Two electrons in a prolate quantum dot

Two electrons in a trap with frequencies 1.2, 1.2 and 1 have the relative Hamiltonian H = p² + ¼[1.44(x² + y²) + z²] + λ/r on ℝ³, in oscillator units, with λ = 14. E₁ ≤ E₂ ≤ … are its triplet levels that are even in z, with angular momentum 1 about that axis.

Bounds, including ρ, are rounded outwards (lower ones down, upper ones up). Gaps come from the printed numbers.

At λ = 0, the levels (i + ½) + 1.2(j + 1), with i even and j = 1, 3, …, begin with 2.9 at (0, 1), 4.9 at (2, 1), 5.3 at (0, 3), 6.9 at (4, 1), 7.3 at (2, 3), 7.7 at (0, 5), 8.9 at (6, 1), 9.3 at (4, 3), 9.7 at (2, 5), 10.1 at (0, 7) and 10.9 at (8, 1). The tangent 14/r ≥ 21/3.1 − 7r²/3.1³ takes 0.9399 off each squared trap frequency, leaving modes 0.2452 and 0.7072. So E₁ ≥ 8.311 from 6.7742 + 0.5 × 0.2452 + 2 × 0.7072 and E₂ ≥ 8.801 from 6.7742 + 2.5 × 0.2452 + 2 × 0.7072.

Trial functions are rᵏ Y(l, m = 1) exp(−0.275r²), with θ the angle from the z axis and |l| ≤ k ≤ D. H sends rᵏ to [l(l + 1) − k(k + 1)]rᵏ⁻² + λrᵏ⁻¹ + (1.1k + 1.65)rᵏ + (0.0575 − 0.11 cos²θ)rᵏ⁺², and between l = 1, 3 and 5, cos²θ has diagonal 1/5, 7/15, 19/39 and couplings √(8/175) and √(40/693).

Levels rise with λ, and if Eₙ₊₁ ≥ ρ, a state with mean η < ρ and variance σ² proves Eₙ ≥ η − σ²/(ρ − η). So start from E₁₁ ≥ 10.9, and raise λ while the Ritz value of E₁₀ (D = 28) stays under that.
λ | Ritz values just below η | η − σ²/(ρ − η) | from here on
1.75 | 8.47, 9.44, 9.83, 10.26 | 10.8103 − (1.1×10⁻²⁴)/(10.9 − 10.8103) | E₁₀ ≥ 10.81
3.25 | 8.42, 9.11, 9.88, 10.28 | 10.7315 − (2.8×10⁻²²)/(10.81 − 10.7315) | E₉ ≥ 10.731
4.5 | 8.37, 8.84, 9.62, 10.23 | 10.6426 − (1.6×10⁻²¹)/(10.731 − 10.6426) | E₈ ≥ 10.642
5.75 | 7.90, 8.75, 9.25, 10.12 | 10.5812 − (2.4×10⁻²¹)/(10.642 − 10.5812) | E₇ ≥ 10.581
6.75 | 7.37, 8.31, 9.05, 9.57 | 10.5103 − (4.5×10⁻²⁴)/(10.581 − 10.5103) | E₆ ≥ 10.51
9.5 | 7.25, 8.29, 9.37, 9.85 | 10.4452 − (6.5×10⁻²⁵)/(10.51 − 10.4452) | E₅ ≥ 10.445
11.25 | 7.91, 8.85, 10.00 | 10.3528 − (1.9×10⁻²³)/(10.445 − 10.3528) | E₄ ≥ 10.352
12 | 8.18, 9.09 | 10.2660 − (5.2×10⁻²⁵)/(10.352 − 10.2660) | E₃ ≥ 10.265

At λ = 14, take ρ = 10.265. On the lowest two Ritz vectors, each negative eigenvalue μ of H − ρ against (H − ρ)² gives one of Lehmann's lower bounds ρ + 1/μ, from E₂ down. E₁'s gap is relative to its Coulomb shift 5.98.
D | functions | E₂ | E₁ | σ² for E₁ | gap | time
4 | 6 | [9.06, 9.85] | [8.69, 8.89] | 0.050 | 3.3% | 8 ms
6 | 12 | [9.671, 9.713] | [8.87582, 8.87683] | 0.0013 | 0.017% | 10 ms
8 | 20 | [9.7062, 9.7074] | [8.876564, 8.876579] | 1.9×10⁻⁵ | 0.00025% | 10 ms
12 | 42 | [9.70723419, 9.70723436] | [8.876575616, 8.876575618] | 1.6×10⁻⁹ | 3.3×10⁻⁸% | 20 ms
Neither 4.9 nor 8.801 could have served as Temple's ρ for E₁. E₁'s trial state has weights 0.9099, 0.0879, 0.0022 in l = 1, 3, 5, and under 0.0001 in each other l.